Bottom of the lowest band, from local energies, in a hexagonal lattice with plane group p31m

A particle in the infinite continuum has H = −∇² + V, where

V = 0.4 C₁ − 0.4 C₂ − 0.4 C₃
C₁ = cos x + cos y + cos(x − y)
C₂ = sin(2x − y) − sin(x − 2y) − sin(x + y)
C₃ = cos 2x + cos 2y + cos(2x − 2y)

The coordinates are the phases bᵢ·r of the cell's reciprocal basis, so ∇² = ∂x² + ∂x∂y + ∂y², with energies in units of ħ²b₁²/2m. Reciprocal vectors G = (h, j) have integer entries, and |G|² = h² + hj + j². Bound the least energy E₀, which is measured from V's mean.

Bounds are rounded outwards (lower ones down, upper ones up). Percentages come from the printed numbers.

Term by term V ≥ −(0.4×3 + 0.4×3 + 0.4×3) = −3.6, and subdividing the cell proves V ≥ v = −1.9. To improve on E₀ ≥ −1.9, write H = (∇ + ∇S)†·(∇ + ∇S) + ε, with S real and periodic. Here ε = V + ∇²S − |∇S|² is the local energy of exp(−S). The first term is nonnegative and annihilates exp(−S), so min ε ≤ E₀ ≤ max ε (Barta).

Build S from C₁, C₂ and C₃. Each symmetrized wave C below has −∇²C = tC, so its coefficient in ∇Cᵢ·∇Cⱼ is that in CᵢCⱼ times (tᵢ + tⱼ − t)/2.

wave | t | size at most
C₁ | 1 | 3
C₂ | 3 | 3
C₃ | 4 | 3
C₄ = cos(2x − y) + cos(x − 2y) + cos(x + y) | 3 | 3
C₅ = cos(3x − 2y) + cos(3x − y) + cos(2x − 3y) + cos(2x + y) + cos(x − 3y) + cos(x + 2y) | 7 | 6
C₆ = sin(3x − 2y) + sin(3x − y) − sin(2x − 3y) − sin(2x + y) − sin(x − 3y) − sin(x + 2y) | 7 | 6
C₇ = cos 3x + cos 3y + cos(3x − 3y) | 9 | 3
C₈ = cos(4x − 2y) + cos(2x − 4y) + cos(2x + 2y) | 12 | 3
C₉ = sin(4x − 3y) + sin(4x − y) − sin(3x − 4y) − sin(3x + y) − sin(x − 4y) − sin(x + 3y) | 13 | 6
C₁₀ = cos 4x + cos 4y + cos(4x − 4y) | 16 | 3

C₁² = 3/2 + C₁ + C₄ + (1/2) C₃, so |∇C₁|² = 3/2 + (1/2) C₁ − (1/2) C₄ − (1/2) C₃
C₁C₂ = (1/2) C₆, so ∇C₁·∇C₂ = −(3/4) C₆
C₁C₃ = (1/2) C₁ + C₄ + (1/2) C₅ + (1/2) C₇, so ∇C₁·∇C₃ = C₁ + C₄ − (1/2) C₅ − C₇
C₂² = 3/2 − C₄ + C₇ − (1/2) C₈, so |∇C₂|² = 9/2 − (3/2) C₄ − (3/2) C₇ + (3/2) C₈
C₂C₃ = −(1/2) C₆ + (1/2) C₉, so ∇C₂·∇C₃ = −(3/2) C₉
C₃² = 3/2 + C₃ + C₈ + (1/2) C₁₀, so |∇C₃|² = 6 + 2 C₃ − 2 C₈ − 2 C₁₀

For S = s₁C₁ + s₂C₂ + s₃C₃, ε has mean −1.5 s₁² − 4.5 s₂² − 6 s₃², and its terms include C₁ times 0.4 − s₁ − 0.5 s₁² − 2 s₁s₃, C₂ times −0.4 − 3 s₂ and C₃ times −0.4 − 4 s₃ + 0.5 s₁² − 2 s₃².

The coefficients 0.4, −2/15 and −0.1 would make ∇²S cancel V. Tuned for a term-by-term estimate, S = 0.13 C₁ − 0.13 C₂ − 0.1 C₃ gives
ε = −0.1614 + 0.28755 C₁ − 0.01 C₂ − 0.01155 C₃ + 0.0598 C₄ − 0.013 C₅ − 0.02535 C₆ − 0.00065 C₇ − 0.00535 C₈ + 0.039 C₉ + 0.02 C₁₀.
The waves add up to at most 1.6488 in size, so E₀ ≥ −1.811.

Tuned for the true minimum, S = 0.12 C₁ − 0.11 C₂ − 0.1 C₃ gives
ε = −0.13605 + 0.2968 C₁ − 0.07 C₂ − 0.0128 C₃ + 0.04935 C₄ − 0.012 C₅ − 0.0198 C₆ − 0.00585 C₇ + 0.00185 C₈ + 0.033 C₉ + 0.02 C₁₀.
Subdivision proves −0.538 ≤ ε ≤ 0.85 everywhere.

Since min ε is concave in S, it can be maximized numerically, and then proved by subdivision. The listed waves join S in order of their terms' sizes in the last ε above. The shortfall is measured from the upper end of −0.32311 ≤ E₀ ≤ −0.32310, which Ritz's method and a Schur complement give in 490 fully symmetric functions (the ground state is positive, so it has that symmetry).

waves in S | rounded coefficients of C₁, C₂, C₃ | E₀ ≥ | relative shortfall | time
C₁, C₂ and C₃ | 0.13, −0.11, −0.100 | −0.523 | 62% | 25 ms
+ C₄, C₉ | 0.27, −0.12, −0.089 | −0.414 | 28% | 57 ms
+ C₅, C₆, C₁₀ | 0.29, −0.12, −0.086 | −0.369 | 14% | 70 ms
+ C₇, C₈ | 0.30, −0.12, −0.087 | −0.358 | 11% | 0.1 s
+ 10 more from the previous row's ε | 0.32, −0.13, −0.090 | −0.336 | 4.0% | 0.7 s
+ 20 more from the previous row's ε | 0.33, −0.13, −0.087 | −0.3296 | 2.0% | 4.1 s

Second-order perturbation theory gives −0.4²×(3/2)/1 − 0.4²×(3/2)/3 − 0.4²×(3/2)/4 ≈ −0.3800, which is provably too low, by about 18% of |E₀|.

Scale V by λ, and compare the first row's bound and relative shortfall with those of the Schur complement on the 5 functions of least t, which lowers λV among the rest to a floor proved afresh for each λ. Barta's bounds use the unrounded coefficients.

λ | E₀ at most | floor of λV | rounded coefficients in S | Barta | Schur
0.25 | −0.0232031 | −0.474 | 0.072, −0.032, −0.026 | −0.0508 (119%) | −0.0232077 (0.020%)
1 | −0.32310 | −1.9 | 0.13, −0.11, −0.100 | −0.523 (62%) | −0.3265 (1.1%)
4 | −3.26 | −7.59 | 0.21, −0.27, −0.27 | −3.93 (21%) | −4.11 (26%)
16 | −21.03 | −30.4 | 0.37, −0.58, −0.62 | −21.92 (4.2%) | −30.7 (46%)

Barta's bound is the higher only at λ = 4 and 16.